Sums of squares for the gap of a 4-state chain with a matrix-product ground state

On an infinite chain with the states |0⟩, |1⟩, |2⟩, |3⟩, Ω has amplitudes ⋯A(s₁)A(s₂)⋯, where
A(0) = [[0,0,1], [0,0,0], [1,0,0]]
A(1) = [[1,0,0], [1,0,0], [0,0,0]]
A(2) = [[1,0,0], [0,0,0], [0,0,0]]
A(3) = [[0,0,0], [0,0,0], [1,1,0]]
In H = Σhᵢ, each h = P₁ + P₂ + 3P₃ + 3P₄ + 3P₅ + 3P₆ acts on 2 adjacent sites. The P's project on the spans of these orthogonal vectors (squared norms in brackets):
P₁: φ₁ = |13⟩ (1)
P₂: φ₂ = |23⟩ (1)
P₃: φ₃ = |33⟩ (1)
P₄: φ₄ = |21⟩ − |22⟩ (2); φ₅ = 2|00⟩ − |21⟩ − |22⟩ − 2|30⟩ (10)
P₅: φ₆ = |01⟩ − |02⟩ (2); φ₇ = |01⟩ + |02⟩ − |31⟩ (3); φ₈ = |01⟩ + |02⟩ + 2|31⟩ − 6|32⟩ (42)
P₆: φ₉ = |11⟩ − |12⟩ (2)
Bound the bulk gap Δ.

All bounds are rounded outwards (lower ones down, upper ones up). The percentage width comes from the printed bounds.

The nonzero entries of A(s₁)A(s₂) give the 2-site states that occur in Ω:
(1,1): |00⟩ + |03⟩ + |11⟩ + |12⟩ + |21⟩ + |22⟩
(1,2): |03⟩
(1,3): |10⟩ + |20⟩
(2,1): |11⟩ + |12⟩
(2,3): |10⟩
(3,1): |01⟩ + |02⟩ + 2|31⟩ + |32⟩
(3,3): |00⟩ + |30⟩
They span 7 of 16 dimensions. Products of length 3 span all 3×3 matrices and 4 sites have exactly 9 zero-energy states. So on any longer stretch those differ only by their end indices, and Ω is the infinite chain's only one.

The transfer map E(X) = ΣA(s)XA(s)ᵀ is [[2,0,0,0,1], [1,0,0,0,0], [1,0,0,0,0], [1,0,0,0,0], [2,1,1,1,0]] on X₁₁,X₁₂,X₂₁,X₂₂,X₃₃, [[0,1], [1,0]] on X₁₃,X₃₁ and 0 on X₂₃ (likewise transposed). From (x + 1)x⁴(x − 1)(x − 3)(x² + x + 1) = 0 its top eigenvalue is λ = 3, with left eigenvector L = [[9,1,0], [1,1,0], [0,0,3]] and right R = [[3,1,0], [1,1,0], [0,0,3]]. The next in modulus is 1, so the correlation length is 0.910.

Upper bound. Superpose, with phases zˣ = e^(ikx), the states in which site x has B in place of A, where B(0) = 4e₁₃, B(1) = e₁₂ + 2e₂₁, B(2) = e₁₂, B(3) = −2e₃₁ in matrix units eᵢⱼ. A term of H feels only the copies with B under it, and each φ with N ≠ 0 contributes:
φ | N = ⟨φ|BA + zAB⟩ | weight × tr(N†LNR)/‖φ‖²
φ₄ | e₁₁ | 81/2
φ₅ | 7e₁₁ − 2ze₁₂ + 4e₃₃ | 4509/10 − (378/5) cos k
φ₇ | (2−2z)e₃₁ + ze₃₂ | 63 − 60 cos k
φ₈ | (8+4z)e₃₁ − 2ze₃₂ | 342/7 + (240/7) cos k
φ₉ | e₁₁ | 81/2
The sum 45063/70 − (3546/35) cos k, over λ²tr(LR) = 351, is the energy per site: 1159/546 at k = π. Less their component 115/117 along Ω, copies 0,1,2,3 sites apart overlap by 3.32, −1.91, 0.570, −25/41067, and the Fourier sum of all overlaps is the squared norm per site, 8.134. So Δ ≤ 0.261. The single mode Σₓe^(ikx)(Oₓ − ⟨O⟩)Ω with O = |3⟩⟨3| and k = 2π/3 gives 0.820. Optimizing B on 1, 2, 3 sites (27, 108, 432 parameters, 0.6 s) gives Δ ≤ 0.221, 0.169, 0.167 at k = 37π/48, 19π/24, 19π/24.

Lower bounds. Let εₘ be the least nonzero level of m consecutive terms with open ends. Terms more than 1 apart commute, so their products are ≥ 0, and ‖h‖ ≤ 3. Squaring the block and adding its translates, as Knabe did, then gives Δ ≥ (mεₘ − 3)/(m − 1), which no length below makes positive. More flexibly, a semidefinite program makes Σᵢⱼhᵢhⱼ/(m − |i − j|) − γΣhᵢ/m + Y⊗1 − 1⊗Y ≥ 0 on the block, where Y acts on the excited states of m − 1 terms, within each class of strings that they connect. Over all translates Y cancels and only distant products are missing, so H² ≥ γH and Δ ≥ γ.
m | largest matrix | εₘ ≥ | unknowns in Y | γ | seconds
2 | 14 | 0.3000 | 13 | fails (≈ −1.5) | 0.05
3 | 52 | 0.1742 | 234 | 0.0601 | 0.2
4 | 184 | 0.1669 | 3454 | 0.154 | 13

What mattered at m = 3. Each version of that inequality is limited by a worst block state (uncertified), whose products at distance 0, 1, … add up to about the best γ, in units of its energy. With Y = 0 it has 42, 51, 7% of its energy on successive terms, whereas Y forces equal shares.
version | % of its energy in the leading parts of h | products by distance | γ
Y = 0 | P₄: 49, P₅: 40, P₃: 10, P₂: 1, the rest: <1 | 2.971, −4.153, 0.126 | none
no products beyond distance 1 | P₄: 51, P₅: 30, P₂: 7, P₁: 7, the rest: 5 | 2.714, −3.186 | none
full | P₄: 51, P₅: 26, P₁: 9, P₂: 8, the rest: 6 | 2.6506, −2.7938, 0.2034 | 0.0601
The best trial state puts 5, 5, 4, 57, 27, 2% of its energy in P₁, P₂, P₃, P₄, P₅, P₆.

So 0.154 ≤ Δ ≤ 0.167, a width of 7.8% of the upper bound. A ring of 7 sites has gap 0.168 (uncertified), but these bounds are for the infinite chain.